Barta bounds for the 5fδ level of OH⁸⁺ at R = 2

An electron in ℝ³ has H = −½Δ − 8/r_A − 1/r_B in atomic units, with A and B fixed 2 apart. With ξ = (r_A+r_B)/2 and η = (r_B−r_A)/2, 5fδ is ρ²e^(2iφ)f(ξ)g(η), in cylindrical ρ and φ, where f has one node and g has one node. We enclose its energy E without any integral.

Bounds are rounded outwards (lower ones down, upper ones up). Gaps come from the printed bounds.

For E = −(1/2)p², 2r_Ar_B(H−E) acts on fg as the sum of
X = −(ξ²−1)∂² − 6ξ∂ + p²(ξ²−1) − 18ξ and Y = −(1−η²)∂² + 6η∂ + p²(1−η²) − 14η.
X's second eigenvalue α and Y's second β grow with p and cancel at 5fδ, so α + β ≥ 0 at some p proves E ≥ −(1/2)p². Barta's inequality, applied between the nodes, keeps them within the ranges of Xf/f and Yg/g for trial functions with the right numbers of nodes. These ratios have poles unless Xf and Yg vanish at the nodes.

From below, take p = 1.78, t = (ξ−1)/(ξ+1) in [0,1), and f = (ξ+1)^(2.06) e^(−1.78ξ)h(t). Then Xf/f has the term (3.56×5.06 − 18)ξ ≥ 0.0136, and the rest is −13.5136 − 8.3636t − [t(1−t)²h″ + (3 − 5t − 5.12t²)h′]/h. Put h = (t−0.429)exp(∫v dt) with v ≈ 0.3120, which makes Xf vanish at 0.429. That makes the rest
−7.4567 − 0.8004t + 1.1683t² − 0.0974t³,
whose turning and end values are −7.4567 at t = 0, −7.5980 at 0.36 and −7.1862 at 1. Adding the ξ term's 0.0136, α ≥ −7.585.
Put g = (η−0.46)exp(∫v dη) with v = ℓ + (η−0.46)(0.01), where ℓ ≈ 1.7504 has the least degree that makes Yg vanish at 0.46. Then Yg/g = 3.1684 − 14η − 3.1684η² − (1−η²)(3.0577 + 0.0349η + 0.0001η²) + 6η(1.7458 + 0.01η) − (−7.5904 − 3.5008η − 0.02η²), the last bracket coming from differentiating the factor (η−0.46). That is
7.7010 − 0.0595η − 0.0308η² + 0.0349η³ + 0.0001η⁴,
whose turning and end values are 7.6949 at η = −1, 7.7187 at −0.52 and 7.6458 at 1. So β ≥ 7.645, α + β ≥ 0.06, and E ≥ −(1/2)(1.78)² ≥ −1.585. Here and below, coefficients are shown rounded, but each step and value uses the exact ones.

From above, take p = 1.76, and f = (ξ+1)^(2.11) e^(−1.76ξ)h(t). Then Xf/f has the term (3.52×5.11 − 18)ξ ≤ −0.0128, and the rest is −13.7572 − 8.6721t − [t(1−t)²h″ + (3 − 4.82t − 5.22t²)h′]/h. Put h = (t−0.435)exp(∫v dt) with v ≈ 0.3041, which makes Xf vanish at 0.435. That makes the rest
−7.7729 − 1.1270t + 1.1641t² − 0.0925t³,
whose turning and end values are −7.7729 at t = 0, −8.0572 at 0.52 and −7.8283 at 1. Adding the ξ term's −0.0128, α ≤ −7.785.
Put g = (η−0.46)exp(∫v dη) with v ≈ 1.7504, which makes Yg vanish at 0.46. Then Yg/g = 3.0976 − 14η − 3.0976η² − (1−η²)(3.0638) + 6η(1.7504) − (−7.6104 − 3.5008η)
= 7.6441 + 0.0030η − 0.0338η²,
whose turning and end values are 7.6073 at η = −1, 7.6442 at 0.05 and 7.6134 at 1. So β ≤ 7.645, α + β ≤ −0.14, and E ≤ −(1/2)(1.76)² ≤ −1.548.

At p = 1.78, α's floor −7.585 becomes −9.77 with the node 0.429 at 0.419 and −8.64 with the node 0.429 at 0.439. At p = 1.78, β's floor 7.645 becomes 5.07 with the node 0.46 at 0.41, 5.65 with the node 0.46 at 0.51 and 7.607 without the coefficient 0.01. Without (ξ+1)^(2.06), Xf/f would fall like −7.32ξ and give no bound.

Tuning p, the nodes and the polynomials in the two exponents, of the listed degrees in t and η, gives these bounds on E. It starts from a fit to the finite-difference results below. The slack is how far the floors lie under α and β at the true p.
degrees | lower | upper | gap/(−E) | slack under α, β | time
1, 1 | −1.581 | −1.560 | 1.3% | 0.04, 0.06 | 90 ms
1, 2 | −1.577 | −1.560 | 1.1% | 0.04, 0.009 | 90 ms
2, 3 | −1.57411 | −1.57337 | 0.047% | 0.006, 0.001 | 70 ms
2, 4 | −1.57404 | −1.57338 | 0.042% | 0.006, 0.0001 | 0.1 s
3, 5 | −1.573683 | −1.573632 | 0.0032% | 8×10⁻⁵, 2×10⁻⁵ | 0.2 s
4, 7 | −1.5736772 | −1.5736757 | 9.5×10⁻⁵% | 1×10⁻⁵, <10⁻⁶ | 0.3 s

Finite differences, uncertified, give E ≈ −1.57368 and α = −β ≈ −7.674, with f vanishing at t ≈ 0.431 and g vanishing at η ≈ 0.461.